Squares of differential operators for a quartic dispersion

(a) On the line, with p = −i d/dx, let H = p⁴ + (1/2)px²p + 2x⁴ + 2x². Enclose E₀, the infimum of ⟨H⟩.
(b) As in (a), with H = p⁴ + (1/2)px²p + 6x⁴ + 2x².

Bounds are rounded outwards (lower ones down, upper ones up). Gaps and percentages come from the rounded numbers as printed.

(a) H is real, so take ψ real. Products are reduced by parts: ∫fψψ′ = −½∫f′ψ², ∫fψ′ψ″ = −½∫f′ψ′² and ∫fψψ″ = ∫(½f″ψ² − fψ′²).

The squares
  ‖ψ″ − (1/4)x²ψ + (3/4)ψ‖² = ⟨p⁴ + (1/2)px²p − (3/2)p² + (1/16)x⁴ − (3/8)x² + 1/16⟩
  (31/16)‖x²ψ − (9/31)ψ‖² = ⟨(31/16)x⁴ − (9/8)x² + 81/496⟩
  (3/2)‖ψ′ + (3/2)xψ‖² = ⟨(3/2)p² + (27/8)x² − 9/4⟩
  (1/8)‖xψ‖² = ⟨(1/8)x²⟩
add up to ⟨H − 251/124⟩, so E₀ ≥ 251/124 > 2.024.

Mixing xψ′ into the squares does better:
  ‖ψ″ + (7/5)x²ψ + (9/5)xψ′ + (16/15)ψ‖² = ⟨p⁴ + (11/25)px²p − (59/15)p² + (49/25)x⁴ − (343/75)x² + 454/225⟩
  (1/25)‖x²ψ + (7/6)xψ′ − (2/3)ψ‖² = ⟨(49/900)px²p + (1/25)x⁴ − (29/150)x² + 11/225⟩
  (1/180)‖xψ′ + 2ψ‖² = ⟨(1/180)px²p + 1/90⟩
  (59/15)‖ψ′ + (77/59)xψ‖² = ⟨(59/15)p² + (5929/885)x² − 77/15⟩
  (119/1770)‖xψ‖² = ⟨(119/1770)x²⟩
These add up to ⟨H − 55/18⟩, so E₀ ≥ 55/18 > 3.055.

The state e^(−2x²/3) has ⟨p⁴⟩ = 4/3, ⟨px²p⟩ = 3/4, ⟨x⁴⟩ = 27/64 and ⟨x²⟩ = 3/8, so E₀ ≤ 4/3 + 3/8 + 27/32 + 3/4 = 317/96 < 3.303.

The state (1 + x²/2)e^(−x²) has ⟨p⁴⟩ = 105/83, ⟨px²p⟩ = 273/332, ⟨x⁴⟩ = 537/1328 and ⟨x²⟩ = 127/332, so E₀ ≤ 105/83 + 273/664 + 537/664 + 127/166 = 13/4 = 3.25.

So 3.055 ≤ E₀ ≤ 3.250, a gap of 6.6% of the height above the least value of H's Weyl symbol (2.96). Numerically (uncertified) E₀ ≈ 3.2102. On the same scale the lower bounds 2.024 and 3.055 miss it by 40% and 5.2%, and the upper bounds 3.303 and 3.250 by 3.1% and 1.3%.

(b) The squares
  ‖ψ″ − (1/4)x²ψ + ψ‖² = ⟨p⁴ + (1/2)px²p − 2p² + (1/16)x⁴ − (1/2)x² + 1/2⟩
  (95/16)‖x²ψ − (24/95)ψ‖² = ⟨(95/16)x⁴ − 3x² + 36/95⟩
  2‖ψ′ + (13/8)xψ‖² = ⟨2p² + (169/32)x² − 13/4⟩
  (7/32)‖xψ‖² = ⟨(7/32)x²⟩
add up to ⟨H − 901/380⟩, so E₀ ≥ 901/380 > 2.371.

Mixing xψ′ into the squares does better:
  ‖ψ″ + (73/30)x²ψ + (23/10)xψ′ + (19/15)ψ‖² = ⟨p⁴ + (127/300)px²p − (29/6)p² + (5329/900)x⁴ − (9563/900)x² + 1601/450⟩
  (71/900)‖x²ψ + (63/71)xψ′ − (44/71)ψ‖² = ⟨(441/7100)px²p + (71/900)x⁴ − (277/900)x² + 1177/15975⟩
  (31/2130)‖xψ′ − (7/31)ψ‖² = ⟨(31/2130)px²p + 133/33015⟩
  (29/6)‖ψ′ + (237/145)xψ‖² = ⟨(29/6)p² + (18723/1450)x² − 79/10⟩
  (91/4350)‖xψ‖² = ⟨(91/4350)x²⟩
These add up to ⟨H − 661/155⟩, so E₀ ≥ 661/155 > 4.264.

The state e^(−3x²/4) has ⟨p⁴⟩ = 27/16, ⟨px²p⟩ = 3/4, ⟨x⁴⟩ = 1/3 and ⟨x²⟩ = 1/3, so E₀ ≤ 27/16 + 3/8 + 2 + 2/3 = 227/48 < 4.730.

The state (1 − x²/5)e^(−3x²/5) has ⟨p⁴⟩ = 423/205, ⟨px²p⟩ = 131/164, ⟨x⁴⟩ = 1475/5904 and ⟨x²⟩ = 145/492, so E₀ ≤ 423/205 + 131/328 + 1475/984 + 145/246 = 933/205 < 4.552.

So 4.264 ≤ E₀ ≤ 4.552, a gap of 6.8% of the height above the least value of H's Weyl symbol (4.23). Numerically (uncertified) E₀ ≈ 4.4843. On the same scale the lower bounds 2.371 and 4.264 miss it by 50% and 5.2%, and the upper bounds 4.730 and 4.552 by 5.8% and 1.6%.